3 to 69 fermions held together by a power-law potential

N identical fermions move in the three-dimensional continuum at zero total momentum, with H = Σpᵢ²/2m + Σv(rᵢⱼ) over all pairs and v(r) = r^(3/2). Units are ħ = m = 1. They have two spin states. Bound the bottom E of the spectrum when these hold 2 + 1, 4 + 4, 7 + 7 or 35 + 34 particles.

Bounds are rounded outwards (lower ones down, upper ones up), with each boson energy in the summary rounded up. Gaps come from the printed numbers.

Pairs. At zero total momentum H is the sum over pairs of ap² + v with a = 2/N (Hall–Post), so an even pair is above that operator's lowest even level, and an odd pair above its lowest odd one. Even pairs outnumber odd ones by at most Σ(column − row) over the Young diagram whose columns are the spin populations.
Stars. H is also half the sum, over each choice of a central particle, of the others moving independently around it in ap² + v with a = 1/(N − 1) (Lévy-Leblond). They must fill its levels by Pauli's rule. Let Fₙ be the sum of the lowest n states; labels such as 1p count the levels within a partial wave. A spin state with n particles then contributes [(N − n)Fₙ + nFₙ₋₁]/2.
Upper bounds come from determinants of oscillator orbitals, the lowest being exp(−r²/2s), filled in the order x, y, z, xx, xy, xz, yy, …. With Q quanta, their internal kinetic energy is (Q + (3/2)(N − 1))/2s, and their potential energy is a sum of Talmi integrals Iₖ, the means of v in the densities r²ᵏ exp(−r²/2s). As v is concave in r², any tangent α + λr² lies above it, and that solvable problem bounds E from the same side (envelope theory).

N = 2 + 1. At a = 2/3 the even and odd levels are at least 2.276 and 3.572. The diagram gives 0, so on average at least 1.5 of the 3 pairs are odd, and E ≥ 1.5 × 2.276 + 1.5 × 3.572 ≥ 8.77. At a = 1/2 the lowest states are at or above 2.012 (1s) and 3.158 (1p ×3), so E ≥ 0.5 F₂ + 2 F₁ = 0.5 × 5.170 + 2 × 2.012 ≥ 6.60. The determinant has Q = 1 and ⟨H⟩ = 2/s + (3/2)I₀ + (3/2)I₁. At s = 0.531, I₀, I₁, … ≈ 1.3375, 2.0062, so ⟨H⟩ ≈ 3.77 + 5.02 and E ≤ 8.79. The tangent at r = 1.44 has α ≈ 0.4320 and λ ≈ 0.6250, so E ≤ 3α + 4√(6λ) ≤ 9.05.

N = 4 + 4. At a = 1/4 the even and odd levels are at least 1.494 and 2.346. The diagram gives −8, so at least 18 of the 28 pairs are odd, and E ≥ 10 × 1.494 + 18 × 2.346 ≥ 57.16. At a = 1/7 the lowest states are at or above 1.176 (1s) and 1.846 (1p ×3), so E ≥ 4 F₄ + 4 F₃ = 4 × 6.714 + 4 × 4.868 ≥ 46.32. The determinant has Q = 6 and ⟨H⟩ = 8.25/s + (31/4)I₀ + (33/2)I₁ + (15/4)I₂. At s = 0.31, I₀, I₁, … ≈ 0.89326, 1.3399, 1.7419, so ⟨H⟩ ≈ 26.613 + 35.563 and E ≤ 62.18. The tangent at r = 1.19 has α ≈ 0.3245 and λ ≈ 0.6875, so E ≤ 28α + 16.5√(16λ) ≤ 63.82.

N = 7 + 7. At a = 1/7 the even and odd levels are at least 1.176 and 1.846. The diagram gives −35, so at least 63 of the 91 pairs are odd, and E ≥ 28 × 1.176 + 63 × 1.846 ≥ 149.2. At a = 1/13 the lowest states are at or above 0.902 (1s), 1.416 (1p ×3), 1.860 (2s) and 1.900 (1d ×5), so E ≥ 7 F₇ + 7 F₆ = 7 × 10.810 + 7 × 8.910 ≥ 138.0. The determinant has Q = 18 and ⟨H⟩ = 18.75/s + (1129/64)I₀ + (821/16)I₁ − (113/32)I₂ + (329/16)I₃ + (321/64)I₄. At s = 0.232, I₀, I₁, … ≈ 0.7187, 1.078, 1.402, 1.702, 1.986, so ⟨H⟩ ≈ 80.82 + 108.00 and E ≤ 188.9. The tangent at r = 1.14 has α ≈ 0.3043 and λ ≈ 0.7024, so E ≤ 91α + 37.5√(28λ) ≤ 194.0.

N = 35 + 34. At a = 2/69 the even and odd levels are at least 0.5937 and 0.9319. The diagram gives −1122, so at least 1734 of the 2346 pairs are odd, and E ≥ 612 × 0.5937 + 1734 × 0.9319 ≥ 1979. At a = 1/68 the lowest states are at or above 0.4439 (1s), 0.6968 (1p ×3), 0.9156 (2s), 0.9352 (1d ×5), 1.1418 (2p ×3), 1.1638 (1f ×7), 1.3485 (3s), 1.3623 (2d ×5) and 1.3852 (1g ×9), so E ≥ 17 F₃₅ + 35 F₃₄ + 17 F₃₃ = 17 × 40.3247 + 35 × 38.9395 + 17 × 37.5543 ≥ 2686. The determinant has Q = 206 and ⟨H⟩ ≈ 154/s + 11681 s^(3/4). At s = 0.0993, ⟨H⟩ ≈ 1550.9 + 2066.3 and E ≤ 3618. The tangent at r = 0.935 has α ≈ 0.2260 and λ ≈ 0.7756, so E ≤ 2346α + 308√(138λ) ≤ 3717.

Summary. The first bound puts every pair in the even level. The gap is between the best lower bound and the upper one, relative to the trial state's kinetic energy.
N | no Pauli rule | parity | stars | upper bound | gap
2 + 1 | 6.82 | 8.77 | 6.60 | 8.79 | 0.53% (parity)
4 + 4 | 41.83 | 57.16 | 46.32 | 62.18 | 19% (parity)
7 + 7 | 107.0 | 149.2 | 138.0 | 188.9 | 49% (parity)
35 + 34 | 1392 | 1979 | 2686 | 3618 | 60% (stars)
Subtracting the energy of a Gaussian state of as many bosons proves that antisymmetry costs at least 8.77 − 6.84 = 1.93 for N = 3, 57.16 − 41.90 = 15.26 for N = 8, 149.2 − 107.2 = 42.0 for N = 14 and 2686 − 1395 = 1291 for N = 69.